Ground-state bootstrap of coupled anharmonic modes

On the whole of ℝ², with ħ = 1, H = ½(p_x² + p_y²) + V and
  V = 0.5x² + 0.5x⁴ − 2y² + 0.5y⁴ + 0.5xy.
Bound the ground energy E₀ on both sides.

Bounds, including derived ones, are rounded outwards (lower ones down, upper ones up). Widths, growth factors and percentages come from the printed numbers, and keep two significant digits.

The ground state is invariant under (x, y) → (−x, −y). The partial derivatives of V are
  V_x = 2x³ + x + 0.5y
  V_y = 2y³ + 0.5x − 4y
Stationarity, ⟨[H, O]⟩ = 0, gives
  O = xp_x: ⟨p_x²⟩ = 2⟨x⁴⟩ + ⟨x²⟩ + 0.5⟨xy⟩
  O = yp_y: ⟨p_y²⟩ = 2⟨y⁴⟩ + 0.5⟨xy⟩ − 4⟨y²⟩
  O = xp_y − yp_x: −2⟨x³y⟩ + 2⟨xy³⟩ + 0.5⟨x²⟩ − 5⟨xy⟩ − 0.5⟨y²⟩ = 0
So E₀ = ⟨ε⟩, with ε = 1.5x⁴ + 1.5y⁴ + x² + xy − 4y².

Every state has ⟨O†O⟩ ≥ 0, and the ground state also has ⟨O†[H, O]⟩ ≥ 0, as O cannot lower its energy. For O = ∂_x + W, with a polynomial W, these are ⟨P⟩ ≥ 0 and ⟨N⟩ ≥ 0, where
  P = xV_x + W² − W_x, N = ½V_xx − 2WV_x + 0.5|∇W|², and likewise in the other variables.

From below:
  O = ∂_x + 1.4x + 0.3y: P₁ = 2x⁴ + 2.96x² + 1.34xy + 0.09y² − 1.4
  O = ∂_y + 0.3x + 0.3y: P₂ = 2y⁴ + 0.09x² + 0.68xy − 3.91y² − 0.3
  ε − 0.5P₁ − 0.5P₂ = 0.5x⁴ + 0.5y⁴ − 0.525x² − 0.01xy − 2.09y² + 0.85
This equals −1.53 + vᵀGv, where the positive pivots of G's Gaussian elimination show that it is a sum of squares:
  v = (y², xy, x², 1), G = [0.5, 0, −0.005, −1.045; 0, 0.01, 0, −0.005; −0.005, 0, 0.5, −0.2625; −1.045, −0.005, −0.2625, 2.38], pivots ≈ 0.50, 0.010, 0.50, 0.044
Hence E₀ ≥ −1.53.

From above:
  O = ∂_x + 2.1x: N₃ = −8.4x⁴ − 1.2x² − 2.1xy + 2.705
  O = ∂_y + 1.1y: N₄ = −4.4y⁴ − 1.1xy + 11.8y² − 1.395
  −ε − 0.291N₃ − 0.344N₄ = 0.9444x⁴ + 0.0136y⁴ − 0.6508x² − 0.0105xy − 0.0592y² − 0.307275
This equals −0.52 + vᵀGv:
  v = (y², xy, x², 1), G = [0.0136, 0, −0.004, −0.0296; 0, 0.008, 0, −0.00525; −0.004, 0, 0.9444, −0.3254; −0.0296, −0.00525, −0.3254, 0.212725], pivots ≈ 0.014, 0.0080, 0.94, 0.027
Hence E₀ ≤ 0.52.

Give weight 1 to x and y and weight 2 to each momentum. Both conditions, for all O up to a total weight, and stationarity, for products of two such O, form a semidefinite program in the moments. Its least and greatest ⟨H⟩ bound E₀, and its duals are checked exactly. The width between the bounds is relative to the zero-point energy, E₀ − min V ≈ 1.99.

constraints | free moments | lower | upper | width | seconds
⟨V⟩ with position moments only | 8 | −2.2013 | none | — | 0.01
weight 2, without ⟨O†[H, O]⟩ ≥ 0 | 7 | −1.47 | none | — | 0.01
weight 2 (8 operators) | 7 | −1.47 | 0.40 | 0.94 | 0.03
weight 3 (16 operators) | 15 | −0.35 | 0.23 | 0.29 | 0.04
weight 4 (30 operators) | 24 | −0.2197 | −0.058 | 0.081 | 0.1
weight 5 (50 operators) | 39 | −0.21535 | −0.185 | 0.015 | 0.4
weight 6 (80 operators) | 55 | −0.2151734 | −0.215090 | 4.2×10⁻⁵ | 2
weight 7 (120 operators) | 79 | −0.21516776 | −0.21516757 | 9.5×10⁻⁸ | 9

Trial states give E₀ ≤ −0.159 (Hartree product) and E₀ ≤ −0.21516763 (44 oscillator states a variable). The bootstrap's upper bound passes the first at weight 5.

With constraints left out at weight 6, each bound's distance from the opposite end of the best interval, [−0.21516776, −0.21516763], grows by the factor in brackets:

restriction | lower | upper
⟨O†O⟩ only without momenta | −0.2151770 (×1.6) | −0.204 (×140)
⟨O†[H, O]⟩ ≥ 0 only to weight 5, stationarity kept | −0.21535 (×32) | −0.185 (×390)
⟨O†O⟩ only to weight 5 | −0.2151750 (×1.3) | −0.2117 (×45)
no O of weight 6 acts on x | −0.2151771 (×1.6) | −0.2110 (×54)
no O of weight 6 acts on y | −0.21535 (×32) | −0.194 (×270)

The same constraints bound other means. The further columns are uncertified.

mean of | certified at weight 6 | a loose optimum at weight 2, without ⟨O†[H, O]⟩ ≥ 0 | Hartree product state
x² | [0.33752, 0.33754] | 0.47 | 0.31
y² | [1.44169, 1.44183] | 2.09 | 1.41
xy | [−0.22824, −0.22819] | −0.46 | −0.035
x⁴ | [0.31015, 0.31017] | 0.22 | 0.27
p_x² | [0.84374, 0.84376] | 0.68 | 0.83

The variance of x is at least 0.337, so the dipole sum rule makes its polarizability at least 4 × 0.337² ≥ 0.454. A Gaussian with variances 0.29 and 0.21, centred at (0.21, −1.2), gives E₀ ≤ −0.057, above the best upper bound by 7.9% of the zero-point energy. The harmonic approximation min V + ½Σω, with min V ≈ −2.201 and ω ≈ 1.55, 2.92, gives 0.034, which is provably too high.